Ising model on the checkerboard lattice, with J₁, J₂, J₃, J₅ and h

The infinite checkerboard lattice consists of the integer points (x, y) with x + y odd, with metric R² = x² + y². Only symmetries that also keep the grid of points with x and y both even count. Each site has a spin σ = ±1, and H = Σ J σᵢσⱼ − Σ h σᵢ, counting each pair once, with couplings labelled by symmetry class.

class | R² | example | pairs per site
1 | 2 | (1,0) to (0,1) | 2
2 | 4 | (−1,0) to (1,0) | 1
3 | 8 | (−1,0) to (1,2) | 2
5 | 16 | (−3,0) to (1,0) | 1

Bound the ground-state energy per site, E₀, for (J₁, J₂, J₃, J₅, h) = (3, 2, 1, 1, 18), (3, 1, −2, 3, 10), (5, 5, −1, 3, 28), (3, 2, 1, 1, 2), (−8, 4, 2, 1, 1), (3, 1, 2, −1, 15), (8, −4, 6, 4, 49), (3, 2, 2, −3, 2) and (5, 2, 1, 2, 12).

With spatial averages M = ⟨σ⟩ and C = ⟨σᵢσⱼ⟩, the energy per site is E = 2J₁C₁ + J₂C₂ + 2J₃C₃ + J₅C₅ − hM. An inequality that holds in every state of a small cluster can be averaged over all the cluster's symmetry images. That makes it a linear constraint on these moments in any configuration, periodic or not. Below, a, b, c, … are the values on a cluster's sites, in order, and brackets give the classes of their pairs. Each step adds a constraint that the last optimum violates, and minimizes E again. The steps were picked from a wider search, with the final certificate known.

For (3, 2, 1, 1, 18), E = −18M + 6C₁ + 2C₂ + 2C₃ + C₅. Term by term, E ≥ −29 at the moments (M, C₁, C₂, C₃, C₅) = (1, −1, −1, −1, −1).
On the pair a (1,0), b (0,1) [in class 1], L₁ = ⟨(1−a)(1−b)⟩ = 1 − 2M + C₁ ≥ 0. It was −2 at the last optimum; now linear programming gives E ≥ −17 at (1, 1, −1, −1, −1).
On (−1,0), (1,2) [in class 3], L₂ = ⟨(1−a)(1−b)⟩ = 1 − 2M + C₃ ≥ 0. It was −2; now E ≥ −13 at (1, 1, −1, 1, −1).
On (−3,0), (1,0) [in class 5], L₃ = ⟨(1−a)(1−b)⟩ = 1 − 2M + C₅ ≥ 0. It was −2; now E ≥ −11 at (1, 1, −1, 1, 1).
On (−1,0), (1,0) [in class 2], L₄ = ⟨(1−a)(1−b)⟩ = 1 − 2M + C₂ ≥ 0. It was −2, but (0, −1, −1, −1, −1) still reaches −11.
On the right triangle a (−1,0), b (1,0), c (0,1) [ac, bc in class 1; ab in 2], ⟨(a+b+c)²⟩ = 3 + 4C₁ + 2C₂ ≥ 1, as the sum is odd, so L₅ = 1 + 2C₁ + C₂ ≥ 0. It was −2; now E ≥ −29/3 at (1/3, −1/3, −1/3, −1/3, −1/3).
On the square a (0,−1), b (−1,0), c (1,0), d (0,1) [ab, ac, bd, cd in 1; ad, bc in 2], ⟨(a+b+c+d−1)²⟩ = 5 − 8M + 8C₁ + 4C₂ ≥ 1, so L₆ = 1 − 2M + 2C₁ + C₂ ≥ 0. It was −2/3; now E ≥ −9 at (1/2, 0, 0, 0, 0).
The certificate is E + 9 = 4L₁ + 2L₂ + L₃ + L₄ + L₆, in which no term is negative. From above, a search of periodic cells suggests σ = −1 only at (3,0), (−2,1), (0,1), (3,2), with periods (4,4), (4,−4) (16-site 2√2×2√2 cell). Per cell 16 of 32, 8 of 16, 16 of 32 and 8 of 16 pairs are antiparallel, which matches the optimum, so E₀ = −9.
Relative to the ordering energy (a uniformly random configuration’s energy minus this one’s), 9, the gap went 222%, 89%, 44%, 22%, 22%, 7.4%, 0, and dropping one constraint reopens it to 44% (L₁), 22% (L₂), 11% (L₃), 22% (L₄) or 7.4% (L₆). For general couplings the multipliers are (h − 2J₂ − 4J₃ − 2J₅)/2 on L₁, 2J₃ on L₂, J₅ on L₃, (2J₂ + h − 4J₁ − 4J₃ − 2J₅)/4 on L₄ and (4J₁ + 2J₂ + 4J₃ + 2J₅ − h)/4 on L₆. Varying J₃ alone, the proof holds for 0 ≤ J₃ ≤ 2. Below 0 the structure is beaten by σ = +1 everywhere, with moments (1, 1, 1, 1, 1).

For (3, 1, −2, 3, 10), E = −10M + 6C₁ + C₂ − 4C₃ + 3C₅. With L₁ to L₆, E ≥ −12 at (0, −1, 1, 1, −1).
On (−1,0), (3,0), (1,2) [ac, bc in 3; ab in 5], (a+b−c)² ≥ 1 gives L₇ = 1 − 2C₃ + C₅ ≥ 0. It was −2; now E ≥ −8 at (0, −1, 1, 0, −1).
On (−1,0), (1,0), (3,0) [ab, bc in 2; ac in 5], (a−b+c)² ≥ 1 gives L₈ = 1 − 2C₂ + C₅ ≥ 0. It was −2; now E ≥ −22/3 at (1/3, −1/3, 1/3, 1/3, −1/3).
The certificate is E + 22/3 = (8/3)L₁ + (2/3)L₃ + (5/3)L₆ + 2L₇ + (1/3)L₈. Take σ = −1 only where 5x + y ≡ 1, 3 mod 12 (12-site cell). Per cell 16 of 24, 4 of 12, 8 of 24 and 8 of 12 pairs are antiparallel, which matches the optimum, so E₀ = −22/3.
Relative to the ordering energy, 22/3, the gap went 64%, 9.1%, 0, and dropping one constraint reopens it to 36% (L₁), 9.1% (L₃), 9.1% (L₆), 36% (L₇) or 9.1% (L₈). The simpler choice of σ = −1 only where 3x + y ≡ 1 mod 8 (8-site cell) has moments (1/2, 0, 0, 1/2, 0), so the certificate's nonzero term is L₈ = 1, and it lies (1/3)·1 = 1/3 above the lower bound.

For (5, 5, −1, 3, 28), E = −28M + 10C₁ + 5C₂ − 2C₃ + 3C₅. With L₁ to L₈, E ≥ −15 at (1/2, 0, 0, 1/2, 0).
The certificate is E + 15 = 7L₁ + 2L₃ + (7/2)L₄ + (3/2)L₆ + L₇. Take σ = −1 only where 3x + y ≡ 1 mod 8 (8-site cell). Per cell 8 of 16, 4 of 8, 4 of 16 and 4 of 8 pairs are antiparallel, which matches the optimum, so E₀ = −15.
Relative to the ordering energy, 15, dropping one constraint reopens the gap to 47% (L₁), 13% (L₃), 47% (L₄), 6.7% (L₆) or 6.7% (L₇). As M = 1/2 − (1/2)L₁ − (1/4)L₄ + (1/4)L₆, any configuration within ε of E₀ has 1/2 − (1/14)ε ≤ M ≤ 1/2 + (1/6)ε.

For (3, 2, 1, 1, 2), E = −2M + 6C₁ + 2C₂ + 2C₃ + C₅. With L₁ to L₈, E ≥ −6 at (0, −1/2, 0, −1, −1).
On (0,−1), (1,0), (2,1) [ab, bc in 1; ac in 3], (a+b+c)² ≥ 1 gives L₉ = 1 + 2C₁ + C₃ ≥ 0. It was −1; now E ≥ −5 at (0, 0, −1, −1, −1).
On the sites of L₈, (a+b+c)² ≥ 1 gives L₁₀ = 1 + 2C₂ + C₅ ≥ 0. It was −2; now E ≥ −4 at (0, −1/2, 0, 0, −1).
The certificate is E + 4 = L₆ + 2L₉ + (1/2)L₁₀ + (1/2)(1 + C₅). Take σ = −1 only where 3x + y ≡ 1, 3 mod 8 (8-site cell). Per cell 12 of 16, 4 of 8, 8 of 16 and 8 of 8 pairs are antiparallel, which matches the optimum, so E₀ = −4.
Relative to the ordering energy, 4, the gap went 50%, 25%, 0, and dropping one constraint reopens it to 8.3% (L₆), 50% (L₉) or 25% (L₁₀). For general couplings the multipliers are (4J₃ + h − 2J₁)/2 on L₃, J₁ − 2J₃ on L₆, 2J₃ on L₉, (J₂ + 2J₃ − J₁)/2 on L₁₀ and (3J₁ − J₂ − 6J₃ + 2J₅ − h)/2 on (1 + C₅). Varying J₅ alone, the proof holds for J₅ ≥ 1/2. Below 1/2 the structure is beaten by σ = −1 only at (1,0), (0,1), (2,1), (1,2), with periods (4,0), (0,4) (8-site 2×2 cell), with moments (0, 0, −1, −1, 1).

For (−8, 4, 2, 1, 1), E = −M − 16C₁ + 4C₂ + 4C₃ + C₅. With L₁ to L₁₀, E ≥ −23 at (0, 1, −1, −1, 1).
On the sites of L₉, (a−b+c)² ≥ 1 gives L₁₁ = 1 − 2C₁ + C₃ ≥ 0. It was −2; now E ≥ −15 at (0, 1, −1, 1, 1).
On the sites of L₅, (a+b−c)² ≥ 1 gives L₁₂ = 1 − 2C₁ + C₂ ≥ 0. It was −2; now E ≥ −9 at (0, 1/2, 0, 0, −1).
The certificate is E + 9 = (1/2)L₃ + 4L₁₁ + 4L₁₂ + (1/2)(1 + C₅). Take σ = −1 only where x − y ≡ 1, 3 mod 8 (8-site cell). Per cell 4 of 16, 4 of 8, 8 of 16 and 8 of 8 pairs are antiparallel, which matches the optimum, so E₀ = −9.
Relative to the ordering energy, 9, the gap went 156%, 67%, 0, and dropping one constraint reopens it to 5.6% (L₃), 67% (L₁₁) or 67% (L₁₂). The simpler choice of σ = +1 everywhere has moments (1, 1, 1, 1, 1), so the certificate's nonzero term is 1 + C₅ = 2, and it lies (1/2)·2 = 1 above the lower bound.

For (3, 1, 2, −1, 15), E = −15M + 6C₁ + C₂ + 4C₃ − C₅. With L₁ to L₁₂, E ≥ −9 at (1/3, −1/3, 1/3, −1/3, 1).
On a (0,−1), b (−1,0), c (1,0), d (3,0), e (2,1) [ab, ac, ce, de in 1; bc, cd in 2; ae in 3; ad, be in a further class 4, with R² = 10; bd in 5], ⟨(a−b+c+2d+2e−2)²⟩ = 15 − 20M + 12C₁ + 2C₂ + 4C₃ − 4C₅ ≥ 1, so L₁₃ = 7 − 10M + 6C₁ + C₂ + 2C₃ − 2C₅ ≥ 0. It was −2/3; now E ≥ −26/3 at (1/3, −1/3, 1/3, −1/3, 2/3).
On a (0,−1), b (−1,0), c (3,0), d (2,1), e (1,2), add these lines, whose means follow the arrows:
  −(a + b + d + e) → −4M
  2cd + ab + de → 4C₁
  ad + be → 2C₃
  −2bc → −2C₅
  ae − bd → 0, in class 4
Over 2⁵ states the least sum is −4, so L₁₄ = 2 − 2M + 2C₁ + C₃ − C₅ ≥ 0. It was −1/3; now E ≥ −17/2 at (1/2, 0, 0, 0, 1).
The certificate is E + 17/2 = (5/2)L₁ + (13/4)L₂ + L₆ + (3/4)L₁₄ + (1/4)(1 − C₅). Take σ = −1 only where y ≡ 1 mod 4 (4-site cell). Per cell 4 of 8, 2 of 4, 4 of 8 and 0 of 4 pairs are antiparallel, which matches the optimum, so E₀ = −17/2.
Relative to the ordering energy, 17/2, the gap went 5.9%, 2.0%, 0, and dropping one constraint reopens it to 9.8% (L₁), 35% (L₂), 5.9% (L₆) or 2.0% (L₁₄). As C₁ = −(1/2)L₂ + (1/2)L₁₄ − (1/2)(1 − C₅), any configuration within ε of E₀ has −2ε ≤ C₁ ≤ (2/3)ε.

For (8, −4, 6, 4, 49), E = −49M + 16C₁ − 4C₂ + 12C₃ + 4C₅. With L₁ to L₁₄, E ≥ −85/3 at (1/3, −1/3, 1/3, −1/3, −1/3).
On a (1,−2), b (−1,0), c (3,0), d (0,1), e (1,2), add:
  −(a + d) − 2(b + c + e) → −8M
  2de + bd → 3C₁
  2(be + ce) + ab + ac → 6C₃
  2bc → 2C₅
  cd − ad → 0, in class 4
Over 2⁵ states the least sum is −5, so L₁₅ = 5 − 8M + 3C₁ + 6C₃ + 2C₅ ≥ 0. It was −4/3; now E ≥ −191/7 at (3/7, −1/7, 3/7, −1/7, −1/7).
On the square a (1,0), b (0,1), c (2,1), d (1,2) [ab, ac, bd, cd in 1; ad, bc in a further class 2′, with R² = 4], ⟨(a+b+c+d−1)²⟩ = 5 − 8M + 8C₁ + 4C₂′ ≥ 1, so 1 − 2M + 2C₁ + C₂′ ≥ 0. On a (−1,0), b (1,0), c (3,0), d (1,2) [ab, bc in 2; bd in 2′; ad, cd in 3; ac in 5], ⟨(a−b+c+d−1)²⟩ = 5 − 4M − 4C₂ + 4C₃ + 2C₅ − 2C₂′ ≥ 1, so 2 − 2M − 2C₂ + 2C₃ + C₅ − C₂′ ≥ 0. Adding these two cancels C₂′ and leaves L₁₆ = 3 − 4M + 2C₁ − 2C₂ + 2C₃ + C₅ ≥ 0. It was −2/7; now E ≥ −187/7 at (3/7, −1/7, 2/7, −1/7, −1/7).
On a (0,−1), b (−1,0), c (1,0), d (3,0), e (0,1), f (2,1), g (1,2), add:
  a + c − 2(e + f) − 4(b + d + g) → −14M
  be + df + eg + fg − ab → 3C₁
  −(bc + cd) → −2C₂
  3(bg + dg) → 6C₃
  3bd → 3C₅
  ef − cg → 0, in class 2′
  bf + de − (ad + ag) → 0, in class 4
Over 2⁷ states the least sum is −8, so L₁₇ = 8 − 14M + 3C₁ − 2C₂ + 6C₃ + 3C₅ ≥ 0. It was −2/7; now E ≥ −53/2 at (1/2, 0, 1/2, 0, 0).
The certificate is E + 53/2 = (45/4)L₁ + 5L₂ + (1/2)L₃ + (5/4)L₁₆ + (3/4)L₁₇. Take σ = −1 only at (0,−1), (3,0), (0,1), (1,4), with periods (4,4), (4,−4) (16-site 2√2×2√2 cell). Per cell 16 of 32, 4 of 16, 16 of 32 and 8 of 16 pairs are antiparallel, which matches the optimum, so E₀ = −53/2.
Relative to the ordering energy, 53/2, the gap went 6.9%, 3.0%, 0.81%, 0, and dropping one constraint reopens it to 22% (L₁), 8.5% (L₂), 1.9% (L₁₆) or 0.81% (L₁₇). Dropping just L₃ costs nothing. The simpler choice of σ = −1 only where y ≡ 0 mod 3 (6-site cell) has moments (1/3, −1/3, 1/3, −1/3, 1/3), so the certificate's nonzero terms are L₃ = 2/3 and L₁₇ = 2/3, and it lies (1/2)·(2/3) + (3/4)·(2/3) = 5/6 above the lower bound.

For (3, 2, 2, −3, 2), E = −2M + 6C₁ + 2C₂ + 4C₃ − 3C₅. With L₁ to L₁₇, E ≥ −9 at (0, 0, −1, −1, 1).
The certificate is E + 9 = L₅ + L₆ + L₉ + 3(1 + C₃) + 3(1 − C₅). Take σ = −1 only at (1,0), (0,1), (2,1), (1,2), with periods (4,0), (0,4) (8-site 2×2 cell). Per cell 8 of 16, 8 of 8, 16 of 16 and 0 of 8 pairs are antiparallel, which matches the optimum, so E₀ = −9.
For general couplings the multipliers are (2J₂ − h)/2 on L₅, h/2 on L₆, J₁ − J₂ on L₉, J₂ + 2J₃ − J₁ on (1 + C₃) and −J₅ on (1 − C₅). Varying J₂ alone, the proof holds for 1 ≤ J₂ ≤ 3.

For (5, 2, 1, 2, 12), E = −12M + 10C₁ + 2C₂ + 2C₃ + 2C₅. With L₁ to L₁₇, E ≥ −98/13 at (3/13, −5/13, 3/13, −2/13, −7/13).
On a cluster of 13 sites, optimized weights (not listed), checked on all 2¹³ states, give L₁₈ = 17 − 26M + 19C₁ − 2C₂ + 9C₃ + 7C₅ ≥ 0. It was −25/13; now E ≥ −64/9 at (1/3, −1/3, 1/3, 1/9, −1/3).
The certificate is E + 64/9 = (2/9)L₃ + (26/9)L₆ + (2/9)L₈ + (2/9)L₁₈. Take σ = −1 only at (1,−4), (−2,−1), (0,−1), (2,−1), (5,0), (−2,1), (0,1), (2,1), (5,2), (−1,4), (1,4), (1,6), with periods (6,6), (6,−6) (36-site 3√2×3√2 cell). Per cell 48 of 72, 12 of 36, 32 of 72 and 24 of 36 pairs are antiparallel, which matches the optimum, so E₀ = −64/9.
Relative to the ordering energy, 64/9, the gap went 6.0%, 0, and dropping one constraint reopens it to 1.4% (L₃), 23% (L₆), 0.96% (L₈) or 6.0% (L₁₈). For general couplings the multipliers are (2h − 2J₁ − 2J₂ − 2J₃ − 4J₅)/3 on L₁, (6J₂ + 12J₅ + 3h − 12J₁ − 8J₃)/18 on L₃, (12J₁ + 3J₂ − 16J₃ + 6J₅ − 3h)/9 on L₆, (12J₁ − 6J₂ − 20J₃ + 6J₅ − 3h)/18 on L₈ and 2J₃/9 on L₁₈. Varying h alone, the proof holds for 12 ≤ h ≤ 40/3.

The searches whose results were kept took 2 s.